Enclosing the natural occupation numbers of bromomethane

Bromomethane, H₃CBr, has C–Br in that order along the threefold axis z, and one H in the yz plane. It has C–H = 1.10 Å, C–Br = 1.95 Å and ∠HCBr = 108°. Ĥ is the Coulomb Hamiltonian of 6 electrons (38 more are frozen) in 8 orbitals: 10a₁² 6e⁴ of Hartree–Fock (RHF) in cc-pVDZ, and the span of their 5 most occupied MP2 natural virtuals. Its rounded integrals define a finite-basis problem, not the continuum one. Energies are in mEh, with totals counted from E(RHF) = −2612.000 Eh. The Fock levels are 10a₁ −501 (60% on Br), 6e −398 (94% on Br), 11a₁ 286 (55% on C), 7e 705 and 8e 787. Percentages are uncertified weights of orbitals on sets of like atoms and, below, of vectors in excitations i → a of the RHF determinant (only the largest are listed).

ψ is the lowest of 606 ¹A′ states (in Cs), and n₁ ≥ … ≥ n₈ are the eigenvalues of its spin-summed one-electron density matrix. Given sharp floors L under its energy and β under the next level, bound them from the energies E and occupations of trial states φ: configuration interaction truncated by excitation rank. Bounds are rounded outwards. Widths are taken from the printed bounds; other table entries, intermediate steps and diagnostics use unrounded values.

As an exception, sums of occupations come from their rounded bounds. The margin (±) from Weyl's inequality is rounded up.

The second ¹A′ level (96% 6e → 11a₁), rounded down, is β = 310. A verified Cholesky factorization of Ĥ − β plus a rank-one term proves that only ψ lies below it (this step needs the whole matrix, and is not timed below). A converged Temple bound gives L ≈ −71.79141. By Eckart, the angle between φ and ψ has sin²θ ≤ (E − L)/(β − L). Half of any orbital's occupation is a probability, sin²α, and no measurement separates two states by more than their angle, so α moves by at most θ. By min–max this holds for each n_k.

CISD lies 1.9155 above L, so θ ≤ arcsin √(1.9155/381.791) ≈ 0.07090. Its n₄ = 0.0284 has α = 0.1194, so ψ's lies between 2 sin²(0.1194 − θ) and 2 sin²(0.1194 + θ), in [0.004, 0.072]. Its n₃ = 1.9697 has α = 1.4473, so ψ's lies between 2 sin²(1.4473 − θ) and 2 sin²(1.4473 + θ), in [1.925, 1.995]. Weyl's inequality with the trace distance gives only n₄ = 0.0284 ± 0.142, which does not even prove it positive. The last column divides by the uncertified true n₄ = 0.0311.
φ | dimension | ms to find φ | E − L | θ ≤ | true θ (uncertified) | n₃ of φ | of ψ | n₄ of φ | of ψ | width/n₄
RHF | 1 | <0.1 | 71.8 | 0.449 | 0.20 | 2 | [1.623, 2] | 0 | [0, 0.377] | 12
CISD | 73 | 2 | 1.92 | 0.0709 | 0.025 | 1.9697 | [1.925, 1.995] | 0.0284 | [0.004, 0.072] | 2.2
CISDT | 239 | 7 | 1.77 | 0.0682 | 0.024 | 1.9693 | [1.926, 1.994] | 0.0287 | [0.005, 0.070] | 2.1
CISDTQ | 464 | 47 | 0.0131 | 0.00586 | 0.0017 | 1.9669 | [1.9638, 1.9699] | 0.0310 | [0.0282, 0.0341] | 0.19
CISDTQ5 | 578 | 61 | 0.00817 | 0.00463 | 0.0013 | 1.9669 | [1.9644, 1.9693] | 0.0311 | [0.0288, 0.0334] | 0.15

With CISDTQ5's θ ≤ 0.00463:
occupation | φ's natural orbital | in φ | α | in ψ
n₁, n₂ | 100% 6e | 1.9758 | 1.4605 | [1.9737, 1.9778]
n₃ | 100% 10a₁ | 1.9669 | 1.4418 | [1.9644, 1.9693]
n₄ | 100% 11a₁ | 0.0311 | 0.1249 | [0.0288, 0.0334]
n₅, n₆ | 100% 8e | 0.0132 | 0.0813 | [0.0117, 0.0148]
n₇, n₈ | 100% 7e | 0.0120 | 0.0777 | [0.0106, 0.0136]

The weak occupations, from n₄ on, add up to [0.073, 0.091], while 6 less the others gives [0.075, 0.089]. Between 0.02 and 1.98, a common rule for choosing active orbitals, lie n₁ to n₄, and provably no others. Lowering L by 0.1 would widen n₄ to [0.023, 0.040], by 1 to [0.010, 0.062] and by 10 to [0, 0.159].

Varying C–H, with new orbitals, CISDTQ5 gives:
C–H | E − L | β − L | θ ≤ | n₃ of φ | of ψ | n₄ of φ | of ψ
1.00 Å | 0.00895 | 386 | 0.00482 | 1.9662 (10a₁) | [1.9637, 1.9687] | 0.0315 (11a₁) | [0.0291, 0.0340]
1.10 Å | 0.00817 | 382 | 0.00463 | 1.9669 (10a₁) | [1.9644, 1.9693] | 0.0311 (11a₁) | [0.0288, 0.0334]
1.30 Å | 0.00597 | 370 | 0.00402 | 1.9685 (10a₁) | [1.9664, 1.9705] | 0.0297 (11a₁) | [0.0277, 0.0317]
1.50 Å | 0.00316 | 360 | 0.00297 | 1.9703 (10a₁) | [1.9688, 1.9717] | 0.0277 (11a₁) | [0.0262, 0.0291]